Three qubits, and one mode with anisotropic coupling

With Pauli matrices X, Y, Z and an untruncated oscillator a, in units of a's quantum,
H = Z₁ + Z₂ + Z₃ + a†a + [(0.4(X₁ + X₂ + X₃) − 0.2i(Y₁ + Y₂ + Y₃))a† + h.c.].
Bound the ground energy E from below, by sums of squares and by constraints on the ground state's moments.

Bounds are rounded outwards (lower ones down, upper ones up). Gaps and percentages come from the printed numbers.

H is real and commutes with Z₁Z₂Z₃(−1)^(a†a) and permutations of the qubits. A Ritz state with up to 10 quanta gives E ≤ −3.08068882, which is S ≈ 0.0807 below the uncoupled level at −3.000. Dropping the square A†A with A = 0.4(X₁ + X₂ + X₃) − 0.2i(Y₁ + Y₂ + Y₃) + a leaves −0.6 + 0.84(Z₁ + Z₂ + Z₃) − 0.32(X₁X₂ + X₁X₃ + X₂X₃) − 0.08(Y₁Y₂ + Y₁Y₃ + Y₂Y₃), so E ≥ −3.1859, a gap of 1.3 S.

Any other squares A†A may be dropped too, if what remains acts on the qubits alone. Letting A combine a, a† and qubit operators of the same symmetry gives −3.0832, closing 98% of that gap. Further terms in A, the best pair first, with the runners-up in brackets:
(X₁X₂a + X₁X₃a + X₂X₃a) and (X₁X₂a† + X₁X₃a† + X₂X₃a†): −3.08095, 99.8% closed (in their place, the pair with (Z₁Z₂a + Z₁Z₃a + Z₂Z₃a) would reach about −3.08124 and that with Z₁Z₂Z₃a −3.08133).

Pruned and rounded, such a certificate is H = R + Σ Qᵢⱼvᵢ†vⱼ, with Q positive semidefinite and given by its lower triangle:
v = (X₁ + X₂ + X₃, i(Y₁ + Y₂ + Y₃), a, a†),
Q = [0.187; −0.163, 0.151; 0.349, −0.26, 0.954; 0.051, −0.06, 0, 0.046].
Expanding reproduces H's terms with oscillators, here up to adjoints and relabelling:
X₁a: 0.349 + 0.051 = 0.4
iY₁a: 0.26 − 0.06 = 0.2
a†a: 0.954 + 0.046 = 1
What remains is R = −1.06 + 0.674(Z₁ + Z₂ + Z₃) − 0.374(X₁X₂ + X₁X₃ + X₂X₃) − 0.302(Y₁Y₂ + Y₁Y₃ + Y₂Y₃), whose lowest eigenvalue gives E ≥ −3.094. This short version closes 87% of the first gap.

Allowing every A that is linear in the oscillator is the same as minimizing ⟨H⟩ over moments of degree 2 with all ⟨A†A⟩ ≥ 0, and gives −3.08068893. An eigenstate also has ⟨[H, O]⟩ = 0.
A ground state has ⟨O†[H, O]⟩ ≥ 0 as well, since O cannot lower its energy. One case limits the fourth moment:
O = a²: ⟨0.8(X₁a†²a + X₂a†²a + X₃a†²a) − 0.4i(Y₁a†²a + Y₂a†²a + Y₃a†²a) + 2a†²a²⟩ ≤ 0.

In the table O runs over the products whose commutator fits the degree, and ⟨Oᵢ†[H, Oⱼ]⟩ is a positive matrix. A row keeps the bound from a subset of its constraints if that came out higher.
constraints | moments | lower bound | gap/S | time
degree 2: squares | 35 | −3.08068893 | 1.4e-6 | 20 ms
and [H, O] | 35 | −3.08068891 | 1.1e-6 | 30 ms
and O†[H, O] | 35 | −3.08068891* | 1.1e-6 | 0.1 s
degree 4: squares alone | 83 | −3.08068893 | 1.4e-6 | 60 ms
and O†[H, O] for O = a² | 83 | −3.08068887 | 6.2e-7 | 90 ms
and [H, O] | 83 | −3.08068884* | 2.5e-7 | 80 ms
and O†[H, O] | 83 | −3.08068884* | 2.5e-7 | 2 s
*Proved, but the solver was too inaccurate to tell whether these constraints give more.
Squares of degree 4 alone gain nothing, as their quartic terms cannot cancel. The solver's residuals are bounded with the ground state's ‖aᵏψ‖ ≤ 1.8ᵏ, which follows from taking those powers for O. Maximizing ⟨H⟩ under the last row's constraints gives E ≤ −3.0790 with no trial state.

With ⟨H⟩ held below the Ritz bound, the sixth row encloses these moments of the equal mixture of ground states:
moment | first row's optimum (uncertified) | proved
⟨Z₁⟩ | −0.957 | [−0.9569, −0.9568]
⟨X₁a⟩ | −0.186 | [−0.1864, −0.1863]
⟨iY₁a⟩ | 0.096 | [0.0957, 0.0958]
⟨a²⟩ | 0.281 | [0.2810, 0.2811]
⟨a†a⟩ | 0.122 | [0.1223, 0.1224]